Entropy of a four-state model with exclusions up to second neighbours on the square lattice

Each site of the infinite square lattice is in one of the states a, b, c, d. Nearest neighbours must form one of the pairs aa, ab, ac, bd, and diagonal neighbours may not form the pairs bb, bc or bd, in either order. All allowed configurations have weight 1. Bound κ = lim Z^(1/N), where Z sums these weights on a rectangle of N sites with free boundaries. The entropy per site is ln κ.

Bounds are rounded outwards (lower ones down, upper ones up), and the gaps between them come from the printed numbers.

Let λₙ and μₙ be the growth factors of Z per row on an open strip and on a cylinder, with rows of n sites. Building Z column by column instead uses a matrix S that is symmetric, because the weights are mirror symmetric. Rayleigh's principle for S, with half of a strip as trial vector, gives κ^(n−m) ≥ λₙ/λₘ for odd m < n, and tr Sⁿ gives κⁿ ≤ μₙ for even n (Calkin–Wilf).

Each growth factor is the top eigenvalue of a transfer matrix T. Rows equivalent under spatial symmetry form one class, as do those joined by a slash, which continue alike. Entry (i, j) sums the weights of all rows of class j that can follow one of class i. Rows that are forbidden, or that nothing can follow, are left out.

Strip of 1, on a, b, c, d: T = [1 1 1 0; 1 0 0 1; 1 0 0 0; 0 1 0 0] has the characteristic factor x⁴ − x³ − 3x² + x + 1, so λ₁ ≈ 2.0953.
Strip of 2, on aa, ab, ac: T = [1 2 2; 1 0 0; 1 0 1] has the characteristic factor x³ − 2x² − 3x + 2, so λ₂ ≈ 2.8136. Closing it changes nothing, so μ₂ = λ₂.
Strip of 3, on aaa, aab, aac, aba/bab/bac, aca, cac: T = [1 2 2 4 1 1; 1 1 1 0 0 0; 1 1 1 0 1 0; 1 0 0 0 0 0; 1 0 2 0 0 1; 1 0 0 0 1 0] has the characteristic factor x⁴ − 2x³ − 13x² + 18, so λ₃ ≈ 4.6276.
Cylinder of 3, on aaa, aab, aac: T = [1 3 3; 1 0 0; 1 0 2] has the characteristic factor x² − 2x − 6, so μ₃ = 1 + √7 ≈ 3.6458.
Strip of 4, on aaaa, aaab, aaac, aaba, aaca, abab/abac/baab, acab, acac, baac, caac: T = [1 2 2 2 2 5 2 2 2 1; 1 1 1 1 1 0 0 0 0 0; 1 1 1 1 2 0 1 1 0 0; 1 1 1 0 0 0 0 0 0 0; 1 1 2 0 1 0 0 1 1 1; 1 0 0 0 0 0 0 0 0 0; 1 0 1 0 0 0 0 0 0 0; 1 0 1 0 1 0 0 1 0 0; 1 0 0 0 1 0 0 0 0 0; 1 0 0 0 2 0 0 0 0 0] maps (28, 11, 15, 8, 15, 4, 6, 10, 6, 8) to (198, 77, 108, 54, 108, 28, 43, 68, 43, 58), so 54/8 ≤ λ₄ ≤ 58/8. Numerically, λ₄ ≈ 7.0831.
Cylinder of 4, on aaaa, aaab, aaac, abab/abac, acac: T = [1 4 4 6 2; 1 1 1 0 0; 1 1 3 0 1; 1 0 0 0 0; 1 0 2 0 1] has the characteristic factor x⁴ − 6x³ − 7x² + 42x − 28, so μ₄ ≈ 6.1479.

Each eigenvalue lies between a Rayleigh quotient and the largest ratio (Tv)ᵢ/vᵢ of a positive vector (Collatz–Wielandt), and what follows uses those enclosures unrounded, or the exact values. The table takes the best m, and gives the least gap so far in ln κ over the entropy, Δ ≈ 0.448 per site. The time at n = 5 includes finding μ₅.
n | m | κ ≥ | κ ≤ | gap/Δ | time
2 | 1 | 1.3428 | 1.6774 | 50% | <0.01 s
3 | 1 | 1.4861 | – | 27% | <0.01 s
4 | 3 | 1.5306 | 1.5747 | 6.3% | <0.01 s
5 | 3 | 1.5560 | – | 2.7% | 0.01 s
6 | 5 | 1.5585 | 1.5669 | 1.2% | 0.02 s
7 | 5 | 1.5638 | – | 0.44% | 0.02 s
8 | 7 | 1.56438 | 1.56601 | 0.23% | 1 s
9 | 7 | 1.56547 | – | 0.077% | 1 s

Parity matters here: λ₃/λ₂ = 1.645 exceeds κ and μ₃^(1/3) = 1.539 is below κ. The trial vector may also weight the states a, b, c, d along each side of the strip: (3, 1, 2, 0) lifts √(λ₃/λ₁) from 1.4861 to 1.5646, and (3, 1, 2, 2) lifts √(λ₅/λ₃) from 1.55601 to 1.56576.

Altogether 1.56576 ≤ κ ≤ 1.56601, so 0.44837 ≤ ln κ ≤ 0.44854. With activities exp(∓0.05) for state a, μ₈ gives κ ≤ 1.50493 and κ ≤ 1.62984. By convexity, with κ ≥ 1.56576, its share ρ of the sites obeys 0.7924 ≤ ρ ≤ 0.8023.